Is there a gap in a qutrit chain with the moves 01 ↔ 02 ↔ 11, 10 ↔ 22 and 12 ↔ 20?

Each site of an infinite chain has the states |0⟩, |1⟩, |2⟩, and H = Σhᵢ, where hᵢ acts on 2 consecutive sites as P₁ + P₂ + P₃ + 2P₄, with orthogonal projectors on
P₁: |01⟩ − 2|02⟩ + 2|11⟩
P₂: |10⟩ − 2|22⟩
P₃: 2|12⟩ + |20⟩
P₄: |21⟩
Bound Δ, the infimum of the positive spectrum over all finite defects and domain walls between zero-energy states.

All bounds are rounded outwards (lower ones down, upper ones up). The percentage width comes from the printed bounds, as does the percentage after “at least”, which is rounded down.

Up to period 3, the repeating pattern on which no term acts is 0.

Upper bounds. H maps a finite defect in such patterns only to other shapes and positions of it, and any positive level among these is at least Δ (z is the Bloch phase per step, tried at ±1). A search of hundreds of defects for low levels gave this example:
- …000 11112 000… reaches more than 1000 shapes. Keeping 3, 10, 40, 200, 1000 of them, always adding the narrowest neighbour (widths up to 5, 5, 5, 6, 7), and minimizing ⟨H²⟩/⟨H⟩, which ignores zero modes, gives Δ ≤ 1.50, 0.0838, 0.0632, 0.0389, 0.0370, the last at z = 1.

On 3 sites, h₁+h₂ splits the strings on which it acts into connected classes:
the 10 strings connected to 001: eigenvalues 0, 0.00688, 0.127, 0.246, 0.991, …
the 13 strings connected to 010: eigenvalues 0, 0.0288, 0.0624, 0.139, 0.488, …
100 212 220: [[1,0,−2], [0,14,2], [−2,2,5]]/5, characteristic polynomial 25x³ − 100x² + 81x − 2, eigenvalues 0.0255, 1.09, 2.89

Lower bounds. Let εₘ be the least nonzero level of m consecutive terms with open ends. Terms more than 1 apart commute, so their products are ≥ 0, and ‖h‖ ≤ 2. Squaring the block and adding its translates, as Knabe did, then gives Δ ≥ (mεₘ − 2)/(m − 1), which no length below makes positive. More flexibly, a semidefinite program makes Σᵢⱼhᵢhⱼ/(m − |i − j|) − γΣhᵢ/m + Y⊗1 − 1⊗Y ≥ 0 on the block, where Y acts on the excited states of m − 1 terms, within each class of strings that they connect. Over all translates Y cancels and only distant products are missing, so H² ≥ γH and Δ ≥ γ.
m | largest matrix | εₘ ≥ | in the class of | unknowns in Y | γ | seconds
2 | 13 | 0.00688 | 001 | 4 | fails (≈ −1.2) | 0.02
3 | 80 | 0.00423 | 0001 | 129 | fails (≈ −0.13) | 0.1
4 | 242 | 0.00494 | 00001 | 3160 | 0.0345 | 13

What mattered at m = 4. Each version of that inequality is limited by a worst block state (uncertified), whose products at distance 0, 1, … add up to about the best γ, in units of its energy. With Y = 0 it has 13, 39, 43, 5% of its energy on successive terms, whereas Y forces equal shares.
version | % of its energy in the leading parts of h | products by distance | γ
Y = 0 | P₃: 55, P₄: 22, P₁: 15, P₂: 8 | 1.217, −1.652, 0.069, 0.008 | none
no products beyond distance 1 | P₃: 30, P₂: 27, P₁: 24, P₄: 19 | 1.188, −1.476 | none
full | P₂: 37, P₃: 29, P₁: 29, P₄: 5 | 1.0537, −1.1269, 0.1035, 0.0044 | 0.0345

So 0.0345 ≤ Δ ≤ 0.0370, a width of 6.8% of the upper bound. The level ε₄ ≤ 0.00495, with 13, 37, 44, 6% of its energy on successive terms, lies at least 85% below Δ: the ends put it inside the bulk gap.